Ground-state bootstrap of two planar rotors with nematic coupling

The angles φⱼ have period 2π, and nⱼ = −i ∂/∂φⱼ has no cut-off. H = n₁² + n₂² + V, with
  V = −4 cos φ₁ − 4 cos φ₂ + 3 cos(φ₁ − φ₂) − 6 cos(2φ₁ − 2φ₂).
Bound the ground energy E₀ on both sides.

Bounds are rounded outwards (lower ones down, upper ones up). Gaps and growth factors come from the printed numbers.

The ground state is invariant under (φ₁, φ₂) → (−φ₁, −φ₂) and (φ₁, φ₂) → (φ₂, φ₁). For an angle θ, write i[H, θ] = 2κm with [θ, m] = i, and V′ = i[m, V]. The stationarity of m sin tθ is the recursion 2κt⟨m cos tθ m⟩ = ⟨V′ sin tθ⟩ − ½κt³⟨cos tθ⟩. For instance, at t = 1:
  θ = 2φ₁ − 2φ₂: κ = 8, m = 0.25n₁ − 0.25n₂, V′ = sin φ₁ − sin φ₂ − 1.5 sin(φ₁ − φ₂) + 6 sin(2φ₁ − 2φ₂)
    ⟨m cos θ m⟩ = (12 − 3⟨cos(φ₁ − φ₂)⟩ + 2⟨cos(2φ₁ − φ₂)⟩ + 2⟨cos(φ₁ − 2φ₂)⟩ − 16⟨cos(2φ₁ − 2φ₂)⟩ − 2⟨cos(3φ₁ − 2φ₂)⟩ − 2⟨cos(2φ₁ − 3φ₂)⟩ + 3⟨cos(3φ₁ − 3φ₂)⟩ − 12⟨cos(4φ₁ − 4φ₂)⟩)/64
  θ = φ₁: κ = 1, m = n₁, V′ = 4 sin φ₁ − 3 sin(φ₁ − φ₂) + 12 sin(2φ₁ − 2φ₂)
    ⟨m cos θ m⟩ = 1 − 0.25⟨cos φ₁⟩ − 0.75⟨cos φ₂⟩ − ⟨cos 2φ₁⟩ + 0.75⟨cos(2φ₁ − φ₂)⟩ + 3⟨cos(φ₁ − 2φ₂)⟩ − 3⟨cos(3φ₁ − 2φ₂)⟩
  θ = φ₁ − φ₂: κ = 2, m = 0.5n₁ − 0.5n₂, V′ = 2 sin φ₁ − 2 sin φ₂ − 3 sin(φ₁ − φ₂) + 12 sin(2φ₁ − 2φ₂)
    ⟨m cos θ m⟩ = −0.375 + 0.25⟨cos φ₁⟩ + 0.25⟨cos φ₂⟩ + 1.25⟨cos(φ₁ − φ₂)⟩ − 0.25⟨cos(2φ₁ − φ₂)⟩ − 0.25⟨cos(φ₁ − 2φ₂)⟩ + 0.375⟨cos(2φ₁ − 2φ₂)⟩ − 1.5⟨cos(3φ₁ − 3φ₂)⟩

For a real periodic F, H is the local energy ε = (H exp F)/exp F plus a positive form in the operators ∂ⱼ − ∂ⱼF. Take
  F = 0.7 cos φ₁ + 0.7 cos φ₂ − 0.1 cos(φ₁ − φ₂) + 0.4 cos(2φ₁ − 2φ₂)
  ∂₁F = −0.7 sin φ₁ + 0.1 sin(φ₁ − φ₂) − 0.8 sin(2φ₁ − 2φ₂)
  ∂₂F = −0.7 sin φ₂ − 0.1 sin(φ₁ − φ₂) + 0.8 sin(2φ₁ − 2φ₂)
  ε = −1.14 − 3.23 cos φ₁ − 3.23 cos φ₂ + 0.245 cos 2φ₁ + 2.96 cos(φ₁ − φ₂) + 0.245 cos 2φ₂ − 0.63 cos(2φ₁ − φ₂) − 0.63 cos(φ₁ − 2φ₂) − 2.79 cos(2φ₁ − 2φ₂) + 0.56 cos(3φ₁ − 2φ₂) + 0.56 cos(2φ₁ − 3φ₂) − 0.16 cos(3φ₁ − 3φ₂) + 0.64 cos(4φ₁ − 4φ₂)
A sum of squares proves ε ≥ −6.8, so E₀ ≥ −6.8. With more harmonics,
  F = 1.05 cos φ₁ + 1.05 cos φ₂ − 0.55 cos(φ₁ − φ₂) + 0.13 cos(2φ₁ − φ₂) + 0.13 cos(φ₁ − 2φ₂) + 0.42 cos(2φ₁ − 2φ₂) − 0.02 cos(4φ₁ − 4φ₂)
  ε = −2.2015 − 2.4856 cos φ₁ − 2.4856 cos φ₂ + 0.41475 cos 2φ₁ − 0.0676 cos(φ₁ + φ₂) + 2.278 cos(φ₁ − φ₂) + 0.41475 cos 2φ₂ − 0.8095 cos(2φ₁ − φ₂) − 0.8095 cos(φ₁ − 2φ₂) + 0.273 cos(3φ₁ − φ₂) − 1.9301 cos(2φ₁ − 2φ₂) + 0.273 cos(φ₁ − 3φ₂) + 0.6987 cos(3φ₁ − 2φ₂) + 0.6987 cos(2φ₁ − 3φ₂) + 0.04225 cos(4φ₁ − 2φ₂) − 0.9444 cos(3φ₁ − 3φ₂) + 0.04225 cos(2φ₁ − 4φ₂) + 0.4116 cos(4φ₁ − 3φ₂) + 0.4116 cos(3φ₁ − 4φ₂) + 0.0656 cos(4φ₁ − 4φ₂) − 0.084 cos(5φ₁ − 4φ₂) − 0.084 cos(4φ₁ − 5φ₂) + 0.088 cos(5φ₁ − 5φ₂) − 0.0312 cos(6φ₁ − 5φ₂) − 0.0312 cos(5φ₁ − 6φ₂) − 0.1344 cos(6φ₁ − 6φ₂) + 0.0064 cos(8φ₁ − 8φ₂)
Now ε ≥ −6.07, so E₀ ≥ −6.07.

At level L, an operator O combines products of up to L of V's exponentials, and of up to L − 1 with one nⱼ. Every state has ⟨O†O⟩ ≥ 0, and the ground state is stationary and has ⟨O†[H, O]⟩ ≥ 0 too. The least and greatest ⟨H⟩ that they allow bound E₀, by exactly checked semidefinite duals. The gap is from the lower bound to the best trial energy, relative to the energy gained from V, −E₀ ≈ 5.47.

L | operators | lower, from ⟨O†O⟩ alone | lower | upper | gap | seconds
1 | 11 | −6.15 | −5.93 | none | 0.083 | 0.1
2 | 45 | −5.502 | −5.4793 | −4.05 | 8.2×10⁻⁴ | 0.5
3 | 109 | −5.4764 | −5.474825 | −4.41 | 6.4×10⁻⁶ | 4

Trial states give E₀ ≤ −5.00 (a product state) and E₀ ≤ −5.474790 (all |nⱼ| ≤ 15). With constraints left out at level 2:

restriction | lower | distance from the best trial energy grows by
only multiples of one term's angle | −5.492 | ×3.8
⟨O†[H, O]⟩ ≥ 0 only at level 1, stationarity kept | −5.492 | ×3.8
no product of two exponentials | −5.550 | ×17
no new operator uses φ₁ or φ₂ | −5.559 | ×19
no new operator uses φ₁ − φ₂ | −5.486 | ×2.5

The constraints bound other means too. The last two columns are uncertified.

mean of | certified at level 2, with ⟨H⟩ ≤ the trial energy | an optimum of ⟨O†O⟩ ≥ 0 at level 1 | product state
cos(2φ₁ − 2φ₂) | [0.542, 0.564] | 0.60 | 0.43
cos(φ₁ − φ₂) | [0.732, 0.826] | 0.69 | 0.81
cos φ₁ | [0.819, 0.861] | 0.80 | 0.90
n₁² | [1.076, 1.148] | 0.88 | 1.18
n₁n₂ | [−0.509, −0.451] | −0.34 | 0 within 10⁻⁴

The mean of 3 cos(φ₁ − φ₂) is provably positive, so that term is frustrated. The harmonic approximation min V + ½Σω, with min V ≈ −11 and ω ≈ 2.83, 9.59, gives −4.79, which is provably too high.